12 repelling beads joined by 15 springs

Classical beads a to l move in three dimensions. Each of the springs ab, ak, bc, bg, cd, de, dj, ef, el, fg, gh, hi, ij, ik, kl has the energy r²/2, and each of the 66 pairs of beads adds 1/r, r being their distance. Springs can cross. Enclose the lowest energy E₀.

Bounds are rounded outwards (lower ones down, upper ones up), the best c down, and energies in other dimensions up. Unless stated otherwise, gaps come from the printed bounds.

For any w > 0, 1/r ≥ m(w) − wr²/2 with m = (3/2)w^(1/3), and equality at w = 1/r³. Giving each pair a weight w leaves Σ m(w) plus a quadratic form in the positions, with the matrix Ω = L − L(w), where L is the springs' graph Laplacian and L(w) that of the weights. So Ω ⪰ 0 proves E₀ ≥ Σ m(w).

Equal weights. The degrees are 2, 3, 2, 3, 3, 2, 3, 2, 3, 2, 3, 2, and det(λ − L) = λ(λ − 1)⁴(λ − 2)(λ − 3)²(λ − 4)²(λ − 5)². Its lowest nonzero root, 1, must cover the eigenvalue 12w of L(w), so w = 0.08333 (rounded down) and E₀ ≥ 43.24.

Paths. There are 15, 24, 27 pairs at graph distances D = 1, 2, 3. Try w = c/D³. By Cauchy–Schwarz a pair's r² is at most D times the sum of r² along a shortest path, so it loads each spring there by c/D², shared equally among such paths. The loads, divided by c, are
bg de ik: 1 + 4/4 + 5/9 = 2.5556
ab ak bc cd dj ef el fg gh hi ij kl: 1 + 3/4 + (11/2)/9 = 2.3611
Loads up to 1 keep Ω ⪰ 0, so c ≈ 0.3913. The unrounded c gives m ≈ 1.0971, 0.5486, 0.3657 and E₀ ≥ 39.49. Testing Ω directly allows c = 0.554, for 44.35.

Free weights. E is convex in the Gram matrix of the beads, so its minimum in 11 dimensions is easy to find, and its unrounded distances give the best w, here rounded down.
pairs | D | r | w | m | r in 3D
ab ak bc cd dj ef el fg gh hi ij kl | 1 | 1.414 | 0.353 | 1.0601 | 1.23–1.66
bg de ik | 1 | 1.490 | 0.302 | 1.0064 | 1.05–1.57
ac al cj fh fl hj | 2 | 2.379 | 0.0742 | 0.6303 | 1.95–2.89
ag ai bf bh ce cg df dl ej hk il jk | 2 | 2.303 | 0.0819 | 0.6514 | 1.54–2.61
bd bk di eg ek gi | 2 | 2.292 | 0.083 | 0.6543 | 2.00–2.65
ad ae bj bl ci ck dh eh fi fk gj gl | 3 | 2.828 | 0.0442 | 0.5304 | 2.04–3.30
af aj ch cl fj hl | 3 | 2.989 | 0.0374 | 0.5016 | 1.86–3.43
ah cf jl | 3 | 2.559 | 0.0596 | 0.5859 | 1.58–2.66
be bi dg dk ei gk | 3 | 2.523 | 0.0622 | 0.5943 | 2.15–2.94
Ω has the diagonal 0.759, 1.449, 0.759, 1.449, 1.449, 0.759, 1.449, 0.759, 1.449, 0.759, 1.449, 0.759, and exact elimination finds only the positive pivots 0.759, 0.898, 0.372, 0.549, 0.935, 0.331, 0.161, 0.008, 0.01, 0.001, 0.004. So E₀ ≥ 45.96. Weights of 14 digits (0.01 s) give 45.97, and with the best of 150 descents in 3D,
45.97 ≤ E₀ ≤ 47.25.

Relative to the upper bound, the gap is 8.5% with equal weights, 16% with paths, 6.1% with the best c and 2.7% with free weights. The relaxed optimum spans 4 dimensions (numerically), with Σx² = 8.72, 8.72, 6.58, 6.58 along its principal axes. The trial has Σx² = 11.3, 10.7, 9.04. Of the gap, from unrounded values, 12.5% is the quadratic form Ω, and the tangents lose 87.5%, led by the rows of ag (23.9%), af (11.1%) and ad (10.2%). The best energies found in 1D (67.80) and in 2D (50.31) obey the same bound.